How small can Pa²⁺ be?

The protactinium ion Pa²⁺ has 89 electrons and a fixed nucleus, with H = Σᵢ(−½∇ᵢ² − 91/rᵢ) + W (continuum, nonrelativistic, atomic units), where W sums 1/rᵢⱼ over 3916 pairs. What do bounds on energies prove about ⟨Σrᵢ⟩, ⟨Σrᵢ²⟩ and ⟨Σ1/rᵢ²⟩ in an exact ground state, of energy E?

Bounds are rounded outwards (lower ones down, upper ones up), as are the two percentages that pin ⟨Σ1/rᵢ²⟩. The gap and percentages come from the printed numbers.

The Hartree–Fock determinant [Rn] 5f³ ⁴I° gives E ≤ −25006. So for an observable A and any number t, a lower bound L on H + tA gives, in the ground state, t⟨A⟩ ≥ L − E ≥ L + 25006. Smearing the 89 electrons to Gaussians of width s lowers their repulsion, and their difference from a screening charge (charges q shaped like exp(−r²/a²)) has a positive Coulomb energy. Dropping that square gives Onsager's inequality W ≥ Σᵢu(rᵢ) − D, with u(r) = maxₛ[Σq erf(r/√(a² + s²))/r − 1/(√(2π)s)] and D = ΣΣqq′/√(π(a² + a′²)). That leaves independent electrons, whose lowest levels we add up. At t = 0, (q, a) = (3.9, 0.024), (15.8, 0.088), (38.4, 0.28), (29.2, 0.9) gives D ≤ 9620.36 (the unrounded sum of self-energies near 253, 1132, 2101, 378 and cross terms near 762, 601, 143, 2333, 576, 1342). At a few radii, with one term for each Gaussian and the smeared electron's self-energy last, adding the terms as rounded:

r | best s | u(r) | screened charge 91 − ru
0.01 | 0.012 | 157 + 200 + 155 + 37 − 33 = 516 | 85.8
0.03 | 0.017 | 111 + 192 + 154 + 37 − 23 = 471 | 76.9
0.1 | 0.036 | 39.0 + 136.4 + 147.3 + 36.4 − 11.1 = 348.0 | 56.2
0.3 | 0.084 | 13.0 + 52.6 + 109.2 + 35.2 − 4.7 = 205.3 | 29.4
1 | 0.30 | 3.90 + 15.80 + 38.38 + 25.23 − 1.33 = 81.98 | 9.0
3 | 1.2 | 1.30 + 5.26 + 12.79 + 9.69 − 0.33 = 28.71 | 4.9

Lower bounds on the filled levels of −½∇² − 91/r + u are 1s² −3640.72, 2s² −635.69, 2p⁶ −616.61, 3s² −162.15, 3p⁶ −152.44, 3d¹⁰ −133.81, 4s² −41.84, 4p⁶ −37.29, 4d¹⁰ −28.70, 4f¹⁴ −16.82, 5s² −10.00, 5p⁶ −8.20, 5d¹⁰ −5.03, 6s² −2.39, 6p⁶ −1.91, 5f³ −1.47, so E ≥ −15799.57 − 9620.36 ≥ −25420. That gap, 414 or 1.7% of the upper bound's size, gets divided by t, so t can't be small, while a large t distorts the atom.

The virial theorem puts the kinetic energy at T ≤ 25420. Hardy's inequality gives ⟨Σ1/rᵢ²⟩ ≤ 8T ≤ 203360. Filling oscillator shells, 2 × 1.5 + 6 × 2.5 + 12 × 3.5 + 20 × 4.5 + 30 × 5.5 + 19 × 6.5 = 438.5, gives ⟨Σrᵢ²⟩ ≥ 438.5²/2T ≥ 3.7. Filling hydrogenic ones gives ⟨Σ1/rᵢ⟩ ≤ 2√((2/2 + 8/8 + 18/18 + 32/32 + 29/50)T) ≤ 683, so ⟨Σrᵢ⟩ ≥ 89²/683 ≥ 11.5. Adding tA to the one-electron potential, and refitting the screening, gives, around the best t:

A | t | L | ⟨A⟩
Σ1/rᵢ² | −0.02 | −26387 | ≤ 69050
Σ1/rᵢ² | −0.05 | −28272 | ≤ 65320
Σ1/rᵢ² | −0.1 | −34447 | ≤ 94410
Σ1/rᵢ² | 0.03 | −24240 | ≥ 25533
Σ1/rᵢ² | 0.07 | −22995 | ≥ 28728
Σ1/rᵢ² | 0.15 | −21158 | ≥ 25653
Σrᵢ | 50 | −23635 | ≥ 27.4
Σrᵢ | 100 | −22116 | ≥ 28.9
Σrᵢ | 200 | −19387 | ≥ 28.0
Σrᵢ² | 50 | −24386 | ≥ 12.4
Σrᵢ² | 100 | −23660 | ≥ 13.4
Σrᵢ² | 200 | −22489 | ≥ 12.5

With the term 100r², (q, a) = (2.3, 0.018), (9, 0.059), (24.2, 0.16), (53.4, 0.41) gives D ≤ 12069.79 and, per electron, the lower bounds 1s² −3593.81, 2s² −591.35, 2p⁶ −572.08, 3s² −120.65, 3p⁶ −110.78, 3d¹⁰ −91.66, 4s² −0.61, 4p⁶ 3.96, 4d¹⁰ 12.56, 4f¹⁴ 24.17, 5s² 46.56, 5p⁶ 48.87, 5d¹⁰ 52.96, 5f¹¹ 57.54, so H + tA ≥ −11589.98 − 12069.79 ≥ −23660. Hence ⟨Σrᵢ²⟩ ≥ (−23660 + 25006)/100 ≥ 13.4. Compared with t = 0, this filling has 8 more in 5f, with 2 fewer in 6s and 6 fewer in 6p.

With the term 100r, (q, a) = (2.5, 0.019), (9.5, 0.061), (27.3, 0.17), (49.6, 0.43) gives D ≤ 12096.61 and, per electron, the lower bounds 1s² −3588.73, 2s² −582.62, 2p⁶ −563.97, 3s² −106.02, 3p⁶ −96.63, 3d¹⁰ −78.70, 4s² 20.19, 4p⁶ 24.63, 4d¹⁰ 32.91, 4f¹⁴ 43.99, 5s² 67.57, 5p⁶ 69.78, 5d¹⁰ 73.73, 5f¹¹ 78.39, so H + tA ≥ −10018.81 − 12096.61 ≥ −22116. Hence ⟨Σrᵢ⟩ ≥ (−22116 + 25006)/100 ≥ 28.9.

The term −0.05/r² lowers the effective l of s states to √(¼ − 0.1) − ½ = −0.11. Then (q, a) = (3.6, 0.02), (15.5, 0.082), (38.4, 0.27), (29.9, 0.88) gives D ≤ 9850.81 and, per electron, the lower bounds 1s² −4730.51, 2s² −743.33, 2p⁶ −640.33, 3s² −185.32, 3p⁶ −156.56, 3d¹⁰ −134.50, 4s² −47.67, 4p⁶ −37.99, 4d¹⁰ −28.48, 4f¹⁴ −16.25, 5s² −11.38, 5p⁶ −8.23, 5d¹⁰ −4.85, 6s² −2.58, 6p⁶ −1.87, 5f³ −1.30, so H + tA ≥ −18421.16 − 9850.81 ≥ −28272. Hence ⟨Σ1/rᵢ²⟩ ≤ (−28272 + 25006)/(−0.05) ≤ 65320.

For comparison, per electron in the determinant's (not canonical) orbitals:

subshell | ⟨1/r²⟩ | ⟨r⟩ | ⟨r²⟩
1s | 16394 | 0.0166 | 0.000369
2s | 1858 | 0.0695 | 0.00566
2p | 621 | 0.0587 | 0.00416
3s | 435 | 0.173 | 0.0341
3p | 146 | 0.164 | 0.0312
3d | 85.4 | 0.142 | 0.0236
4s | 118 | 0.370 | 0.154
4p | 39.2 | 0.370 | 0.155
4d | 22.0 | 0.367 | 0.154
4f | 13.4 | 0.355 | 0.147
5s | 29.5 | 0.771 | 0.663
5p | 9.55 | 0.806 | 0.727
5d | 4.64 | 0.907 | 0.933
5f | 1.56 | 1.37 | 2.28
6s | 5.13 | 1.77 | 3.51
6p | 1.53 | 1.99 | 4.42
sum over all 89 | 43896 | 49.9 | 60.8

So ⟨Σ1/rᵢ²⟩, of which 1s supplies 75%, is pinned between 65% and 149% of the determinant's value. The bound on ⟨Σrᵢ⟩ reaches 58% (from T alone, 23%), and that on ⟨Σrᵢ²⟩, of which 6p supplies 44%, reaches 22% (from T alone, 6.1%). Neither gets an upper bound, since for t < 0 the energy is unbounded below.